Building Bazley's bound for ¹A₁, ³B₂ and ¹B₂ in He₂H₃⁵⁺ (zigzag, R = 1.5 bohr)

Two electrons move in the continuum around fixed nuclei: He(1), H(1), H(2), H(3) and He(2) form a planar zigzag with bonds R and angles of 120°, where R = 1.5. In atomic units Ĥ = h₁ + h₂ + 1/r₁₂, with h = −∇²/2 − 2/r_He(1) − 1/r_H(1) − 1/r_H(2) − 1/r_H(3) − 2/r_He(2). Energies omit the nuclear repulsion, 2·1/1.5 + 2·2/1.5 + 1/2.598 + 2·2/2.598 + 2·2/3.969 + 4/5.196 ≈ 7.702. The point group is C2v, with He(1) at (0, −2.60, −0.21), H(1) at (0, −1.30, 0.54) and H(2) at (0, 0, −0.21) and the others placed by symmetry. In each of the sectors ¹A₁ (totally symmetric), ³B₂ (transforming like y) and ¹B₂, the levels are E₀ ≤ E₁ ≤ …, with each multiplet counted once. Which configurations carry the lower bound on E₀?

Bounds are rounded outwards (lower ones down, upper ones up), and M's diagonal is rounded up with a margin. Gaps and percentages come from the printed numbers.

The states of h below −1.07 are counted by the eigenvalues above 1 of its Birman–Schwinger kernel. Expanding that in 1925 Sturmians, with a bound on the rest, shows that eigenvalue number 29 is at most 0.988, so there are only 28: 11×a₁ + 8×b₂ + 5×b₁ + 4×a₂. Gaussian orbitals |i⟩ approximate those, and a₁ + b₂ + a₂ more allow for correlation. Bounds on their residuals prove h ≥ Σ eᵢ|i⟩⟨i| − 1.07(1 − P), where P projects on all 31. These are the main ones used below, with their radius about the centre of charge, their mean inverse distance from each kind of centre (which shows where they sit) and their e:

orbital | √⟨r²⟩ | ⟨1/r_He(1)⟩ | ⟨1/r_H(1)⟩ | ⟨1/r_H(2)⟩ | e
1a₁ | 2.36 | 0.93 | 0.60 | 0.53 | −3.826
1b₂ | 2.51 | 1.02 | 0.55 | 0.43 | −3.785
2a₁ | 1.73 | 0.59 | 0.67 | 1.04 | −3.252
2b₂ | 2.05 | 0.60 | 0.84 | 0.61 | −2.669
3a₁ | 2.0 | 0.40 | 0.62 | 0.73 | −2.384
3b₂ | 2.6 | 0.44 | 0.46 | 0.47 | −2.002
4a₁ | 2.6 | 0.39 | 0.42 | 0.63 | −1.837
5a₁ | 2.7 | 0.44 | 0.57 | 0.50 | −1.810
4b₂ | 3.6 | 0.40 | 0.34 | 0.32 | −1.660

Without repulsion a configuration has its bare energy, the sum of its e. A state with an electron outside P is only known to lie above −3.826 − 1.07 = −4.896, a ceiling on every bound from these orbitals. Bazley's projection restores part of the repulsion: by Cauchy–Schwarz, 1/r₁₂ is at least the operator that is (Q r₁₂ Q)⁻¹ on a set Q of configurations and 0 elsewhere, so that replacement lowers every level. A bound is set either by an eigenvalue of the matrix inside Q or by something left outside. Q starts from the lowest configuration. Each later step adds the lowest one outside if that holds the bound down, and otherwise the one that gains most at that step. The first few give a certificate: with their bare energies D on a diagonal and a rounded matrix M ≥ Q r₁₂ Q, completing squares in D + M⁻¹ − x leaves as many negative ones as there are eigenvalues below x. That is done with the exact M⁻¹ and shown rounded, without terms under 0.0005, and rounding M and x can leave it a little below the table's row for the same configurations. The conclusions use each table's last row, and not these short certificates.

¹A₁ has 12·13/2 (a₁⊗a₁) + 9·10/2 (b₂⊗b₂) + 5·6/2 (b₁⊗b₁) + 5·6/2 (a₂⊗a₂) = 153 configurations. From above, 256 correlated Gaussians give −7.3712, which leaves 0.2808 to recover from bare (1a₁)².

added to Q | its bare energy | bound set by | E₀ ≥ | recovered
(1a₁)² | −3.826 − 3.826 = −7.652 | (1b₂)² | −7.570 | 29.2%
(1b₂)² | −3.785 − 3.785 = −7.570 | Q's matrix | −7.393 | 92.2%
1a₁ 2a₁ | −3.826 − 3.252 = −7.078 | Q's matrix | −7.388 | 94.0%
1a₁ 5a₁ | −3.826 − 1.810 = −5.636 | Q's matrix | −7.387 | 94.4%
1b₂ 2b₂ | −3.785 − 2.669 = −6.454 | Q's matrix | −7.387 | 94.4%
1b₂ 3b₂ | −3.785 − 2.002 = −5.787 | Q's matrix | −7.386 | 94.7%
(2a₁)² | −3.252 − 3.252 = −6.504 | Q's matrix | −7.386 | 94.7%
all 153 |  | Q's matrix | −7.386 | 94.7%

For the first three, with x = −7.388:

rows of M | rows of M⁻¹, to four decimals | diagonal of D + M⁻¹ − x
2.86  −1.62  0.31 | 0.5087  0.2884  0.0398 | 0.2447
−1.62  2.98  −0.89 | 0.2884  0.5392  0.1568 | 0.3572
0.31  −0.89  2.49 | 0.0398  0.1568  0.4527 | 0.7627

The quadratic form is about 0.763(v₃ + 0.052v₁ + 0.206v₂)² + 0.325(v₂ + 0.862v₁)² + 0.0009v₁². Outside Q nothing is below (2a₁)² at −6.504, so E₀ ≥ −7.388. Ignoring everything outside Q, (1a₁)² alone, with its own ⟨r₁₂⟩, would give the false −7.652 + 1/2.853 ≈ −7.301. Using only M's diagonal would give −7.302, which is 0.0692 above the upper bound.

³B₂ has 12·9 (a₁⊗b₂) + 5·5 (b₁⊗a₂) = 133 configurations. From above, 256 correlated Gaussians give −7.3694, which leaves 0.2416 to recover from bare 1a₁ 1b₂.

added to Q | its bare energy | bound set by | E₀ ≥ | recovered
1a₁ 1b₂ | −3.826 − 3.785 = −7.611 | Q's matrix | −7.391 | 91.1%
1b₂ 2a₁ | −3.785 − 3.252 = −7.037 | Q's matrix | −7.386 | 93.1%
1a₁ 2b₂ | −3.826 − 2.669 = −6.495 | Q's matrix | −7.385 | 93.5%
1b₂ 5a₁ | −3.785 − 1.810 = −5.595 | Q's matrix | −7.385 | 93.5%
2a₁ 2b₂ | −3.252 − 2.669 = −5.921 | Q's matrix | −7.385 | 93.5%
1a₁ 3b₂ | −3.826 − 2.002 = −5.828 | Q's matrix | −7.384 | 94.0%
1a₁ 4b₂ | −3.826 − 1.660 = −5.486 | Q's matrix | −7.384 | 94.0%
all 133 |  | Q's matrix | −7.384 | 94.0%

For the first three, with x = −7.386:

rows of M | rows of M⁻¹, to four decimals | diagonal of D + M⁻¹ − x
4.55  −0.80  0.36 | 0.2310  0.0573  −0.0144 | 0.0060
−0.80  3.04  −0.73 | 0.0573  0.3646  0.0859 | 0.7136
0.36  −0.73  2.86 | −0.0144  0.0859  0.3734 | 1.2644

The quadratic form is about 1.264(v₃ − 0.011v₁ + 0.068v₂)² + 0.708(v₂ + 0.082v₁)² + 0.0010v₁². Outside Q nothing is below 1b₂ 3a₁ at −6.169, so E₀ ≥ −7.386, against the table's −7.385.

¹B₂ has 12·9 (a₁⊗b₂) + 5·5 (b₁⊗a₂) = 133 configurations. From above, 256 correlated Gaussians give −6.7969, which leaves 0.8141 to recover from bare 1a₁ 1b₂.

added to Q | its bare energy | bound set by | E₀ ≥ | recovered
1a₁ 1b₂ | −3.826 − 3.785 = −7.611 | 1b₂ 2a₁ | −7.037 | 70.5%
1b₂ 2a₁ | −3.785 − 3.252 = −7.037 | Q's matrix | −6.874 | 90.5%
2a₁ 2b₂ | −3.252 − 2.669 = −5.921 | Q's matrix | −6.867 | 91.4%
1a₁ 4b₂ | −3.826 − 1.660 = −5.486 | Q's matrix | −6.863 | 91.9%
1b₂ 4a₁ | −3.785 − 1.837 = −5.622 | Q's matrix | −6.860 | 92.2%
1a₁ 2b₂ | −3.826 − 2.669 = −6.495 | Q's matrix | −6.858 | 92.5%
1b₂ 5a₁ | −3.785 − 1.810 = −5.595 | Q's matrix | −6.856 | 92.7%
all 133 |  | Q's matrix | −6.842 | 94.5%

For the first three, with x = −6.868:

rows of M | rows of M⁻¹, to four decimals | diagonal of D + M⁻¹ − x
1.298  −0.459  −0.223 | 0.8417  0.1542  0.0974 | 0.0987
−0.459  2.497  0.013 | 0.1542  0.4287  0.0151 | 0.2597
−0.223  0.013  1.907 | 0.0974  0.0151  0.5357 | 1.4827

The quadratic form is about 1.483(v₃ + 0.066v₁ + 0.010v₂)² + 0.260(v₂ + 0.590v₁)² + 0.0018v₁². Outside Q nothing is below 1a₁ 2b₂ at −6.495, so E₀ ≥ −6.868, against the table's −6.867.

Taking out of the full Q every configuration with an orbital of one symmetry lowers the bounds by:

orbitals | ¹A₁ | ³B₂ | ¹B₂
a₁ | 0.266 (to bare (1a₁)²) | 0.227 (to bare 1a₁ 1b₂) | 0.769 (to bare 1a₁ 1b₂)
b₂ | 0.184 (to bare (1b₂)²) | 0.227 (to bare 1a₁ 1b₂) | 0.769 (to bare 1a₁ 1b₂)
b₁ | under 0.001 | under 0.001 | 0.004
a₂ | under 0.001 | under 0.001 | 0.004

The full bounds took 52 s. In the vector that attains each (uncertified), the slack comes from the projected repulsion and from replacing h by e. Those two parts reach from the unrounded bound up to that vector's own true energy, and so need not add up to the gap to the Gaussians' upper bound. That gap is also given relative to the ionization energy (the ion's ground energy, from a separate trial function, less this level's upper bound: −3.820 + 7.371 = 3.551 for ¹A₁, −3.820 + 7.369 = 3.549 for ³B₂, −3.820 + 6.796 = 2.976 for ¹B₂).

sector | leading weights | true − projected repulsion | ⟨h₁ + h₂⟩ − bare | gap
¹A₁ | (1a₁)² 0.559, (1b₂)² 0.432, 1a₁ 2a₁ 0.0085 | 0.2269 − 0.2261 = 0.0008 | 0.0134 | 0.0148 (0.42%)
³B₂ | 1a₁ 1b₂ 0.992, 1b₂ 2a₁ 0.0073, 1a₁ 2b₂ 0.00028 | 0.2235 − 0.2230 = 0.0005 | 0.0135 | 0.0146 (0.41%)
¹B₂ | 1a₁ 1b₂ 0.711, 1b₂ 2a₁ 0.276, 1a₁ 2b₂ 0.0053 | 0.6496 − 0.5917 = 0.0579 | 0.0099 | 0.0451 (1.5%)